Weighted clusters for a compass–Heisenberg-type model on a partly bond-decorated ruby lattice, K = (1, 1), J = 0.2

Spins 1/2 with Pauli matrices σ = (X, Y, Z) sit on the infinite ruby lattice with an extra site on each bond of one kind. Its 2D cell has twelve sites (A1 to A6, B1 to B6), and A5(0,−1) is A5 shifted by (0,−1) cells. Each cell's 18 bonds form two symmetry classes:
class 1, K₁ = 1: x-bonds A1–B3, A2–B2, A3–B6, A4–B4, A5–B5, A6–B1; y-bonds A1–B4, A2–B1, A3–B3, A4–B6, A5–B2, A6–B5 (making hexagons)
class 2, K₂ = 1: x-bonds A1–A5(0,−1), A2–A3(−1,1), A4–A6; y-bonds A1–A2, A3–A6(0,−1), A4–A5(1,−1) (original bonds, making hexagons)
H = Σ K σᵞᵢσᵞⱼ + J Σ σᵢ·σⱼ counts each bond once, with J = 0.2. Here γ is the bond's own axis. Bound the ground-state energy per site, e.

Bounds are rounded outwards (lower ones down, upper ones up). Unless stated otherwise, gaps and percentages come from the printed numbers.

Let k₁, k₂ be the means of ⟨σᵞσᵞ⟩ over each class and c₁, c₂ those of ⟨σ·σ⟩ over each class. Then e = k₁ + 0.5 k₂ + 0.2 c₁ + 0.1 c₂. A symmetry that permutes the bonds' axes permutes X, Y and Z with them, by a rotation that includes time reversal if the permutation is odd. One bond is diagonal in Bell states, with levels −1.6, −0.8, 1.2, 1.2. Term by term, e ≥ −(3/2) × 1.6 = −2.4000.

Any state bounds e from above. These repeat a unit along the given cell vectors, perhaps with commuting or disjoint gates on top, so that interval arithmetic can evaluate them on the infinite lattice.
optimized unit | repeated by | e ≤
twelve unentangled spins | (1,0) (0,1) | −1.05 + 10⁻⁶
twelve spins with 18 commuting gates exp(−iθSᶻSᶻ), one a bond, in local axes | (1,0) (0,1) | −1.2404
two 12-site clusters | (1,0) (1,−2) | −1.2210
two 12-site clusters joined by four 4-site gates | (1,0) (1,−2) | −1.2544

For Anderson's cluster bound, spread one cell's total couplings, 12 for k₁, 6 for k₂, 2.4 for c₁ and 1.2 for c₂, over the matching terms in a cluster, to make an operator W. Averaged over its symmetry copies, ⟨W⟩ = 12e in the ground state, so e ≥ λ/12 for its lowest eigenvalue λ. The weights can be tuned, and other terms added with weights that cancel over equivalent places, since neither changes that average. These are five of 46 clusters tried with tuned weights, each the best trade-off of bound and simplicity in its size range, except IV, picked as a weaker contrast:
I, A1 with its four neighbours: A1, B3, B4, A2, A5(0,−1)
II, A1 with its four neighbours and two further sites: A1, B3, B4, A2, A5(0,−1), A3, A4
III, a class-1 bond with its four neighbours and three further sites: A1, B3, B4, A3, B6, A4, A5(0,−1), A2, B2(0,−1)
IV, a hexagon with four of its eight neighbours: A1, A2, B1, A6, A4, B4, B2, B3, B5, B6
V, B1 with its two neighbours and eight further sites: B1, A2, A6, B2, B5, A5, A1, A4, B4, A3(0,1), A3(−1,1)

The table has certified lower bounds on e, with the number of free weights in brackets. The gap is from a row's best bound to the best trial state's energy, relative to that energy's magnitude, 1.2544.
cluster | sites | bonds by class | equal weights | tuned weights | added pair terms | added four-site terms | gap | seconds
I | 5 | 2+2 | −1.4309 | none free | none free | none free | 14% | <0.1
II | 7 | 4+2 | −1.5090 | −1.3812 (2) | −1.3703 (9) | −1.3652 (19) | 8.8% | 0.7
III | 9 | 7+2 | −1.4472 | −1.3579 (14) | −1.3320 (73) | not run | 6.2% | 9
IV | 10 | 8+2 | −1.4196 | −1.4016 (2) | −1.3871 (8) | not run | 11% | 0.7
V | 11 | 8+4 | −1.3921 | −1.3391 (8) | −1.3085 (47) | not run | 4.3% | 14
On V, tuned weights close 38% of the gap from −1.3921 and added pair terms 22%. The 9 sites of III beat the 10 of IV by 0.0551.

Number the sites of V from 1 to 11. Each row's terms share its weight evenly.
for | terms | equal weight | mean in a ground state of that W | tuned weight
k₁ | 1–2, 1–3 | 3 | −0.578 | 5
k₁ | 2–4, 3–5 | 3 | −0.554 | 4.4
k₁ | 4–6, 5–6 | 3 | −0.660 | 3.3
k₁ | 7–9, 8–9 | 3 | −0.703 | −0.7
k₂ | 2–7, 3–8 | 3 | −0.614 | 3.2
k₂ | 2–11, 3–10 | 3 | −0.673 | 2.8
c₁ | 1–2, 1–3 | 0.6 | −1.350 | 1.2
c₁ | 2–4, 3–5 | 0.6 | −1.191 | 0.8
c₁ | 4–6, 5–6 | 0.6 | −1.836 | −0.1
c₁ | 7–9, 8–9 | 0.6 | −1.735 | 0.5
c₂ | 2–7, 3–8 | 0.6 | −1.251 | 0.6
c₂ | 2–11, 3–10 | 0.6 | −1.565 | 0.6
Equal weights let k₁ be −0.703 on 7–9 but −0.554 on the equivalent 2–4. Tuning gives these two terms the weights −0.35 and 2.2, and both means become −0.612 in a mixture of the tuned W's lowest states. With these rounded weights, interval Cholesky factorization proves W ≥ −16.0763, so e ≥ −1.3397. The table's −1.3391 comes from a separate certificate, with the weights tuned to seven decimals.

That optimum still tells apart operators that the lattice makes equivalent. Added terms equalize the sets (a), (b) and (c) in turn, each the best of up to four tried, using eight of the 39 further free weights.
set | added terms | mean just before its turn | weight
(a) | X₁X₈, Y₁Y₇ | 0.548 | 0.47
(a) | X₃X₉, Y₂Y₉ | 0.383 | −2.15
(a) | X₄X₁₁, Y₅Y₁₀ | 0.610 | 1.68
(b) | X₂X₈, Y₃Y₇ | −0.403 | 0.06
(b) | X₃X₇, Y₂Y₈ | −0.413 | 0.45
(b) | X₆X₁₀, Y₆Y₁₁ | −0.460 | −0.16
(b) | X₆X₁₁, Y₆Y₁₀ | −0.506 | −0.35
(c) | X₂X₃, Y₂Y₃ | 0.392 | −0.61
(c) | X₂X₆, Y₃Y₆ | 0.407 | −0.03
(c) | X₃X₆, Y₂Y₆ | 0.407 | 0.1
(c) | X₇X₈, Y₇Y₈ | 0.455 | 0.54
The twelve earlier weights are now 5.49, 5.51, 1.79, −0.79, 2.33, 3.67, 1.28, 0.77, −0.12, 0.47, 0.72, 0.48. With this rounding, W ≥ −15.7926, so e ≥ −1.3161, a gain of 0.0236. With unrounded weights, the three steps bring 86%, 8% and 6% of the gain. The table's −1.3085 comes from a separate certificate, with all 47 free weights tuned to seven decimals.

The best lower bound is the table's entry for V with added pair terms, whose certificate isn't printed. So −1.3085 ≤ e ≤ −1.2544, which is 0.2044 to 0.2585 below the unentangled state's −1.05. Diagonalizing 12 sites with periods (1,0) (0,1) gives an uncertified −1.2999.
uncertified mean | optimum of cluster V | best trial state | difference × coefficient in e
k₁ | −0.6116 | −0.5998 | 0.0118
k₂ | −0.5509 | −0.5099 | 0.0205
c₁ | −1.4951 | −1.4357 | 0.0119
c₂ | −1.2236 | −1.1259 | 0.0098
The last column adds up to 0.0540, which differs from cluster V's gap of 0.0541 owing to rounding.

Retuning cluster V, without added terms, at other values of J gives these bounds, beside its uncertified means:
J | e ≥ | k₁ | k₂ | c₁ | c₂
−0.4 | −1.0084 | −0.49 | −0.41 | 0.56 | 0.46
−0.2 | −0.9144 | −0.58 | −0.59 | 0.15 | 0.09
0 | −0.9392 | −0.61 | −0.66 | −0.38 | −0.51
0.4 | −1.7716 | −0.61 | −0.57 | −1.53 | −1.30
0.6 | −2.2106 | −0.61 | −0.56 | −1.56 | −1.29
1 | −3.0957 | −0.61 | −0.54 | −1.58 | −1.28
Used as a trial state at another J, the original ground state has energy e + (c₁ + 0.5 c₂)(J − 0.2), which can't be below that row's bound. Since e ≤ −1.2544, J = 1 gives c₁ + 0.5 c₂ ≥ (−3.0957 + 1.2544)/0.8 ≥ −2.302 and J = 0 gives c₁ + 0.5 c₂ ≤ (−0.9392 + 1.2544)/(−0.2) ≤ −1.576.